Ground-state bootstrap of three planar rotors with chiral coupling

The angles φⱼ have period 2π, and nⱼ = −i ∂/∂φⱼ has no cut-off. H = n₁² + n₂² + n₃² + V, with
  V = −2 cos 2φ₁ + 4 sin(φ₁ − φ₂) − 2 cos 2φ₂ + 4 sin(φ₂ − φ₃) − 2 cos 2φ₃.
Bound the ground energy E₀ on both sides.

Bounds are rounded outwards (lower ones down, upper ones up). Gaps and growth factors come from the printed numbers.

The ground state is invariant under (φ₁, φ₂, φ₃) → (−φ₁, −φ₂ + π, −φ₃), (φ₁, φ₂, φ₃) → (φ₁ + π, φ₂ + π, φ₃ + π) and (φ₁, φ₃) → (φ₃ + π, φ₁ + π). For an angle θ, write i[H, θ] = 2κm with [θ, m] = i, and V′ = i[m, V]. The stationarity of m sin tθ is the recursion 2κt⟨m cos tθ m⟩ = ⟨V′ sin tθ⟩ − ½κt³⟨cos tθ⟩. For instance, at t = 1:
  θ = 2φ₁: κ = 4, m = 0.5n₁, V′ = 2 sin 2φ₁ + 2 cos(φ₁ − φ₂)
    ⟨m cos θ m⟩ = 0.125 − 0.25⟨cos 2φ₁⟩ + 0.125⟨sin(φ₁ + φ₂)⟩ − 0.125⟨cos 4φ₁⟩ + 0.125⟨sin(3φ₁ − φ₂)⟩
  θ = φ₁ − φ₂: κ = 2, m = 0.5n₁ − 0.5n₂, V′ = 2 sin 2φ₁ + 4 cos(φ₁ − φ₂) − 2 sin 2φ₂ − 2 cos(φ₂ − φ₃)
    ⟨m cos θ m⟩ = 0.5⟨cos(φ₁ + φ₂)⟩ − 0.25⟨sin(φ₁ − φ₃)⟩ − 0.25⟨cos(φ₁ − φ₂)⟩ − 0.25⟨cos(3φ₁ − φ₂)⟩ + 0.5⟨sin(2φ₁ − 2φ₂)⟩ − 0.25⟨sin(φ₁ − 2φ₂ + φ₃)⟩ − 0.25⟨cos(φ₁ − 3φ₂)⟩
  θ = 2φ₂: κ = 4, m = 0.5n₂, V′ = −2 cos(φ₁ − φ₂) + 2 sin 2φ₂ + 2 cos(φ₂ − φ₃)
    ⟨m cos θ m⟩ = 0.125 − 0.125⟨sin(φ₁ + φ₂)⟩ − 0.25⟨cos 2φ₂⟩ + 0.125⟨sin(φ₂ + φ₃)⟩ + 0.125⟨sin(φ₁ − 3φ₂)⟩ − 0.125⟨cos 4φ₂⟩ + 0.125⟨sin(3φ₂ − φ₃)⟩

For a real periodic F, H is the local energy ε = (H exp F)/exp F plus a positive form in the operators ∂ⱼ − ∂ⱼF. Take
  F = 0.3 cos 2φ₁ − 0.7 sin(φ₁ − φ₂) + 0.2 cos 2φ₂ − 0.7 sin(φ₂ − φ₃) + 0.3 cos 2φ₃
  ∂₁F = −0.6 sin 2φ₁ − 0.7 cos(φ₁ − φ₂)
  ∂₂F = 0.7 cos(φ₁ − φ₂) − 0.4 sin 2φ₂ − 0.7 cos(φ₂ − φ₃)
  ∂₃F = 0.7 cos(φ₂ − φ₃) − 0.6 sin 2φ₃
  ε = −1.42 − 0.8 cos 2φ₁ − 0.14 sin(φ₁ + φ₂) + 0.49 cos(φ₁ − φ₃) + 2.6 sin(φ₁ − φ₂) − 1.2 cos 2φ₂ + 0.14 sin(φ₂ + φ₃) + 2.6 sin(φ₂ − φ₃) − 0.8 cos 2φ₃ + 0.18 cos 4φ₁ − 0.42 sin(3φ₁ − φ₂) − 0.49 cos(2φ₁ − 2φ₂) + 0.49 cos(φ₁ − 2φ₂ + φ₃) − 0.28 sin(φ₁ − 3φ₂) + 0.08 cos 4φ₂ − 0.28 sin(3φ₂ − φ₃) − 0.49 cos(2φ₂ − 2φ₃) − 0.42 sin(φ₂ − 3φ₃) + 0.18 cos 4φ₃
A sum of squares proves ε ≥ −6.4, so E₀ ≥ −6.4.

At level L, an operator O combines products of up to L of V's exponentials, and of up to L − 1 with one nⱼ. Every state has ⟨O†O⟩ ≥ 0, and the ground state is stationary and has ⟨O†[H, O]⟩ ≥ 0 too. The least and greatest ⟨H⟩ that they allow bound E₀, by exactly checked semidefinite duals. The gap is from the lower bound to the best trial energy, relative to the zero-point energy, E₀ − min V ≈ 5.15.

L | operators | lower, from ⟨O†O⟩ alone | lower | upper | gap | seconds
1 | 14 | −6.05 | −5.81 | none | 0.11 | 0.08
2 | 86 | −5.293 | −5.267 | −1.80 | 0.0047 | 4

Trial states give E₀ ≤ −4.72 (a product state) and E₀ ≤ −5.243 (all |nⱼ| ≤ 9). With constraints left out at level 2:

restriction | lower | distance from the best trial energy grows by
no exponential multiplies an nⱼ | −5.37 | ×5.3
only multiples of one term's angle | −5.322 | ×3.3
no product of two exponentials | −5.37 | ×5.3
no new operator uses 2φ₁ or 2φ₃ | −5.37 | ×5.3
no new operator uses φ₁ − φ₂ or φ₂ − φ₃ | −5.38 | ×5.7

The constraints bound other means too. The last two columns are uncertified.

mean of | certified at level 2, with ⟨H⟩ ≤ the trial energy | an optimum of ⟨O†O⟩ ≥ 0 at level 1 | product state
sin(φ₁ − φ₂) | [−0.739, −0.720] | −0.72 | −0.69
cos 2φ₁ | [0.405, 0.499] | 0.52 | 0.60
cos 2φ₂ | [−0.17, −0.06] | −0.055 | −0.37
n₁² | [0.72, 0.86] | 0.60 | 0.96
n₁n₂ | [−0.303, −0.264] | −0.24 | 0 within 10⁻⁴

The mean of −2 cos 2φ₂ is provably positive, so that term is frustrated. Second-order perturbation theory gives −9.50, which is provably too low. The harmonic approximation min V + ½Σω, with min V ≈ −10.392 and ω ≈ 2.63, 4.56, 5.26, gives −4.167, which is provably too high.